Three protons and five neutrons in the 0d5/2 shell with a Gaussian force: bounds on the lowest T = 1 level

Three protons and five neutrons occupy one j = 5/2 orbit, a finite basis of 12 states, as in the simplest model of ²⁴Na on a ¹⁶O core. In MeV,
H = −2 n₀ − 1.91 n₁ − 1.77 n₂ − 1.66 n₃ − 1.63 n₄ − 1.84 n₅,
where n_J counts the pairs of angular momentum J = 0, …, 5 (isospin 1 for even J, 0 for odd). The pair energies come, scaled and rounded, from an attraction ∝ exp(−r²/μ²) that is the same in all partial waves, with μ = 2 in units of the oscillator length. Bound E, the lowest of the 13 levels with isospin T = 1 and any total spin I.

Bounds are rounded outwards (lower ones down, upper ones up). Gaps and percentages come from the printed numbers.

⟨H⟩ depends only on the mean n_J ≥ 0, so minimizing it under any conditions that every state obeys bounds E from below. There are 8·7/2 = 28 pairs, so E ≥ 28·(−2) = −56. Written as a sum over pairs, T² fixes Y = n₀ + n₂ + n₄ at T(T + 1)/2 + 3·8·6/8 = 19. These sum rules give −55.19, at n₀ = 19 and n₁ = 9.

The square of the rank-k multipole operator (k = 1, …, 5) can't be negative. Recoupled into pairs, it is G_k = 8 + 2 Σ R_k(J) n_J ≥ 0, with R_k(J) = −6(−1)^J{5/2 5/2 J; 5/2 5/2 k} (a 6j symbol). The isovector one (k ≥ 1) is G′_k = 24 + 2 (Σ_(J even) − 3 Σ_(J odd)) R_k(J) n_J ≥ 0. The four holes form pairs too. In a channel of w = 2J + 1 (singlet) or 3(2J + 1) (triplet) states, reordering the operators counts h_J = n_J + w(1 − 2·8/12) ≥ 0 of them, so n₀ ≥ 1, n₁ ≥ 1, n₂ ≥ 5, n₃ ≥ 7/3, n₄ ≥ 9 and n₅ ≥ 11/3. The SO(5) quasi-spin Casimir gives n₀ = [(8 − v)(10 − v)/4 + t(t + 1) − 2]/6 at seniority v and reduced isospin t. State counting allows (v, t) = (2, 1), (2, 0) and (4, 1), with n₀ = 2, 5/3 and 1, so n₀ ≤ 2.

Of these 17 inequalities the minimum violates nine. Each step imposes the violated one that raises the bound most. Only the closest runners-up are named.
1. Imposing n₀ ≤ 2 gives E ≥ −51.28, at n₀ = 2, n₁ = 9 and n₂ = 17. In its place, G₁ (which was −46) would give −51.79, n₄ ≥ 9 would give −51.86 and G′₅ (which was −53) would give −52.04.
2. G₄ = 8 + (42 n₀ − 6 n₁ − 21 n₂ + 19 n₃ − 7 n₄ + n₅)/21 is −53/7 there. Imposing G₄ ≥ 0 gives E ≥ −49.69, at n₀ = 2, n₁ = 66/25, n₂ = 17 and n₃ = 159/25. In its place, n₄ ≥ 9 would give −50.02, G₁ (which was −34) would give −50.17 and n₃ ≥ 7/3 would give −50.70.
3. Imposing n₄ ≥ 9 gains nothing, but moves the minimum to n₀ = 2, n₁ = 192/25, n₂ = 8, n₃ = 33/25 and n₄ = 9.
4. Imposing n₃ ≥ 7/3 gives E ≥ −49.44, at n₀ = 2, n₁ = 20/3, n₂ = 8, n₃ = 7/3 and n₄ = 9. In its place, G′₂ (which was −6.4) would give −49.45.
5. G₁ = 8 − (70 n₀ + 62 n₁ + 46 n₂ + 22 n₃ − 10 n₄ − 50 n₅)/35 is −17.2 there. Imposing G₁ ≥ 0 gives E ≥ −49.06, at n₀ = 2, n₁ = 9/7, n₂ = 8, n₃ = 7/3, n₄ = 9 and n₅ = 113/21. In its place, G′₅ (which was −16) would give −49.17.
Now all 17 hold, and G₄ is no longer tight. The linear program's multipliers give a certificate, in which no term after the first is negative in this sector. Using Σ n_J = 28,
H = −2453/50 + (43/200) (2 − n₀) + (21/200) h₄ + (9/40) h₃ + (7/320) G₁ + (13/100) (Y − 19) ≥ −2453/50.
Leaving out one group at a time, the linear program falls to −49.45 without the hole pairs, to −49.18 without seniority and to −49.17 without the odd-rank G_k, and can spare the G′_k or the even-rank G_k.

Trial states in this sector bound E from above. The best T = 1 vector in 16 determinants (8 ms), with n_J ≈ 1.80, 1.49, 6.35, 2.41, 10.85, 5.10, gives E ≤ −48.75. The best vector's excess of 0.31 MeV over −49.06 comes from the certificate's terms (multiplier times value in the unrounded state), led by (21/200)·1.85 for h₄ (63%), (7/320)·2.29 for G₁ (16%), (43/200)·0.197 for (2 − n₀) (14%) and (9/40)·0.0798 for h₃ (6%). The other 1% is rounding.

For O of the form a†a†a† (T1) or a†a†a (T2), the three-body terms of O†O + OO† ≥ 0 cancel, which leaves 25 matrix conditions on the n_J, of size ≤ 6. Step 5 violates four, above all T2 at rank 5/2 and isospin 1/2. That one implies −128 n₀ + 293 n₁ − 61 n₂ + 80 n₃ + 36 n₄ − 46 n₅ ≥ 0, where step 5 has −104, and this cut alone gives −49.02. With all 25, a minimum (uncertified) has n_J ≈ 2.00, 1.60, 7.37, 2.33, 9.63, 5.07.
conditions | E ≥ | gap | time
sum rules | −55.19 | 2077% | <1 ms
linear program | −49.06 | 100% | <1 ms
+ T1 | −49.06 | 100% | 10 ms
+ T2 | −49.00 | 81% | 40 ms
Gaps to the upper bound are shares of the 0.31 MeV of binding below −48.44, the mean energy of all T = 1 states. So −49.00 ≤ E ≤ −48.75 MeV, with the lower bound from the T2 row, whose own certificate isn't printed.

Adding ⟨H⟩ ≤ −48.75 and extremizing each n_J encloses its mean in the true lowest state.
J | linear program | + T1, T2
0 | 1.00 to 2.00 | 1.08 to 2.00
1 | 1.00 to 2.57 | 1.07 to 2.32
2 | 5.53 to 9.00 | 5.88 to 8.33
3 | 2.33 to 3.37 | 2.33 to 3.28
4 | 9.00 to 11.47 | 9.49 to 11.12
5 | 4.09 to 5.67 | 4.21 to 5.48